The third light-hole miniband of a GaAs/AlGaAs superlattice with five layers in 26.5 nm

At zero in-plane momentum, a light hole's envelope u(z) has H = −(d/dz) p (d/dz) + V, with p = (38.1/m) meV nm² for a relative mass m. These model layers repeat without end:

layer | material | d (nm) | V (meV) | m
1 | Al0.4Ga0.6As | 3 | 200 | 0.13
2 | GaAs | 10 | 0 | 0.09
3 | Al0.1Ga0.9As | 2 | 50 | 0.1
4 | Al0.4Ga0.6As | 1.5 | 200 | 0.13
5 | GaAs | 10 | 0 | 0.09

Enclose miniband 3 for all Bloch vectors, in meV.

All bounds are rounded outwards (lower ones down, upper ones up). Widths, gaps and percentages come from the printed bounds.

A free (Neumann) cut lets u jump, so it can only lower the levels. A hard (Dirichlet) one forces u = 0, and can only raise them. Neither leaves any dependence on the Bloch vector. Cutting all five interfaces leaves boxes with levels V + p(jπ/d)², from j = 0 if free and j = 1 if hard. Here p ≈ 293.1, 423.3, 381, 293.1, 423.3 and pπ²/d² ≈ 321, 41.8, 940, 1286, 41.8. Rounded outwards, the free levels start 0, 0, 41, 41 and the hard ones 42, 42, 168, 168.

Cutting through the middles of layers 1 and 4 leaves two wells.

between layers | lowest free levels ≥ | lowest hard levels ≤
1 and 4 | 17.9, 69.2, 146.5 | 21.7, 86.5, 192.3
4 and 1 | 18.3, 76.6 | 27.1, 109.0

Sorted, these put miniband 3 in [69.2, 86.5] and miniband 4 above 76.6, which doesn't separate them.

Each level is certified by a count. A layer's solution with end values u and w gives ⟨H − E⟩ = a(u² + w²) − 2buw, where q = √(|E − V|/p), a = pq cot qd and b = pq/sin qd (hyperbolic if E < V). Adding these forms gives an exact Schur complement, a cyclic matrix in which neighbouring interfaces couple by −b (the last by +b if u is antiperiodic). So the levels below E number Σ ⌊qd/π⌋, over layers with E > V, plus that matrix's negative pivots (Wittrick–Williams).

By Floquet theory the bottom of miniband 3 is the third periodic level. At E = 71.6, with p and q unrounded in the later columns:

layer | E − V | q | qd | a | b
1 | −128.4 | 0.6619 | 1.986 | 201.44 | 54.29
2 | 71.6 | 0.4113 | 4.113 | 119.06 | −210.92
3 | 21.6 | 0.2381 | 0.476 | 175.88 | 197.90
4 | −128.4 | 0.6619 | 0.993 | 255.73 | 166.63
5 | 71.6 | 0.4113 | 4.113 | 119.06 | −210.92

From the interface before layer 1, the diagonal is 320.50, 320.50, 294.94, 431.61, 374.79 and the corner entry 210.92. These rounded entries have pivots 321, 311, 152, 174, 2.4, of the same signs as the exact ones, so the count is 2 + 0 = 2 and the bottom is above 71.6.

The top of miniband 3 is the third antiperiodic level. At E = 76.9:

layer | E − V | q | qd | a | b
1 | −123.1 | 0.6481 | 1.944 | 197.88 | 55.49
2 | 76.9 | 0.4262 | 4.262 | 87.22 | −200.41
3 | 26.9 | 0.2657 | 0.531 | 172.22 | 199.77
4 | −123.1 | 0.6481 | 0.972 | 253.38 | 167.69
5 | 76.9 | 0.4262 | 4.262 | 87.22 | −200.41

From the interface before layer 1, the diagonal is 285.10, 285.10, 259.44, 425.60, 340.60 and the corner entry −200.41. These rounded entries have pivots 285, 274, 113, 72.5, −2.9, of the same signs as the exact ones, so the count is 2 + 1 = 3 and the top is below 76.9.

Bisecting on the same count gives the levels for each choice of cut:

cut at | bottom ≥ | top ≤ | excess over the last row's width | time
every interface | 41 | 168 | 2347% | –
every barrier | 69.2 | 86.5 | 233% | 0.3 s
middle of layer 1 only | 71.26 | 77.75 | 25% | 68 ms on average
middle of layer 2 only | 24.6 | 86.5 | 1093% | –
middle of layer 3 only | 64.7 | 90.2 | 391% | –
middle of layer 4 only | 71.1 | 81.8 | 106% | –
middle of layer 5 only | 24.4 | 89.7 | 1158% | –
no cut | 71.67 | 76.86 | – | 64 ms

The free cut in layer 4 loses about 0.57 at the bottom. Adding γu² just after it and subtracting γu² just before it changes nothing in the uncut crystal, but makes the bound 71.50 at γ = −14, 71.67 at γ = −29 and 70.72 at γ = −58 meV nm. These γ are chosen from the uncut crystal's edge state, as about half, once and twice its p(du/dz)/u ≈ −28.9 there.

With no cut, the bottom is also at most 71.68 and the top at least 76.85, so the width lies in [5.17, 5.19]. Miniband 2 ends in [24.37, 24.38], so the gap below lies in [47.29, 47.31]. Miniband 4 starts in [90.21, 90.22], so the gap above lies in [13.35, 13.37].